An electron in a layer with a Coulomb-like wall potential, an electric field and a Robin wall: Temple and Lehmann bounds

In effective atomic units, H = −½ d²/dz² − 0.5/z + 10z acts in the 1D continuum region 0 < z < 1, with ψ = 0 at z = 0 and ∂ψ/∂z = −0.25ψ at z = 1. The electric force is 10, towards the left wall. Enclose E, the lowest level.

Bounds, including intermediate ones, are rounded outwards (lower ones down, upper ones up). Gaps and percentages come from the printed numbers.

If E < ρ ≤ E₂, the second level, then (H − E)(H − ρ) ≥ 0. That gives Temple's E ≥ ⟨H⟩ − variance/(ρ − ⟨H⟩) whenever ⟨H⟩ < ρ. A polynomial with one node whose local energy Hψ/ψ is proved to exceed 15.55 shows that E₂ does too. Rounding down, take ρ = 15.5.

Put z = x and write ψ = f(x). On 0 < x < 1,
  Hf = [−x f″ − (1 − 20x²)f]/(2x).
The measure is dx, and f needs f(0) = 0 and f′(1) = −(1/4)f(1). The first three basis functions are
  f₁ = 9x − 5x²,  Hf₁ = 1/2 + (5/2)x + 90x² − 50x³
  f₂ = 13x² − 9x³,  Hf₂ = −13 + (41/2)x + (9/2)x² + 130x³ − 90x⁴
  f₃ = 17x³ − 13x⁴,  Hf₃ = −51x + (139/2)x² + (13/2)x³ + 170x⁴ − 130x⁵
i, j | ⟨fᵢ, fⱼ⟩ | ⟨fᵢ, Hfⱼ⟩ | ⟨Hfᵢ, Hfⱼ⟩
1, 1 | 19/2 | 1679/24 | 47101/84
1, 2 | 151/20 | 1252/21 | 180367/336
2, 2 | 223/35 | 47227/840 | 500917/840
1, 3 | 653/105 | 43333/840 | 31673/63
2, 3 | 131/24 | 4321/84 | 2938903/5040
3, 3 | 1213/252 | 248509/5040 | 1436857/2310

Alone, f₁ has ⟨H⟩ = 1679/228 ≈ 7.3640 and variance 4.795. Subtracting 4.795/8.136 ≈ 0.5894 gives E ≥ 6.774.
The 2×2 secular equation 30716ε² − 693420ε + 3299855 = 0 has roots 6.8179 and 15.758 (rounded up), so E ≤ 6.8179. Lehmann's vector, which maximizes the Temple bound, is near
  f = 4f₁ − f₂ = 36x − 33x² + 9x³,
  Hf = 15 − (21/2)x + (711/2)x² − 330x³ + 90x⁴,
with ⟨H⟩ = 65203/9144 ≈ 7.1307 and variance 2.980. Subtracting 2.980/8.369 ≈ 0.3561 gives E ≥ 6.774.
The 3×3 secular equation ε³ − 59.6496ε² + 944.088ε − 3978.72 ≈ 0 has roots 6.8100, 15.755 and 37.086 (rounded up), so E ≤ 6.8100. Lehmann's vector is near
  f = 4f₁ − f₃ = 36x − 20x² − 17x³ + 13x⁴,
  Hf = 2 + 61x + (581/2)x² − (413/2)x³ − 170x⁴ + 130x⁵,
with ⟨H⟩ ≈ 7.0609 and variance 2.186. Subtracting 2.186/8.439 ≈ 0.2590 gives E ≥ 6.801.

More polynomials close the gap, which is given relative to Δ = E₂ − E ≈ 8.75:
functions | Ritz upper | Temple with Ritz's vector | Lehmann lower | gap/Δ | seconds
1 | 7.37 | 6.77 | 6.77 | 0.069 | 0.002
2 | 6.818 | 6.623 | 6.777 | 0.0047 | 0.003
3 | 6.8100 | 6.7209 | 6.8020 | 9.1e-4 | 0.003
4 | 6.8042 | 6.7998 | 6.8024 | 2.1e-4 | 0.004
6 | 6.803875 | 6.803830 | 6.803853 | 2.5e-6 | 0.007
8 | 6.8038736098 | 6.8038735874 | 6.8038736012 | 9.8e-10 | 0.01

At ρ = 15.5, raising the lower bound from 6.8020 to 6.8038736012 closes 23% of the 3-function gap.

The lowest level of H + gz is concave in g, with slope ⟨z⟩. Local-energy bounds put it above 6.85999 at g = 0.1, above 6.74763 at g = −0.1 and below 6.80388 at g = 0. The two chords give 0.5611 ≤ ⟨z⟩ ≤ 0.5625.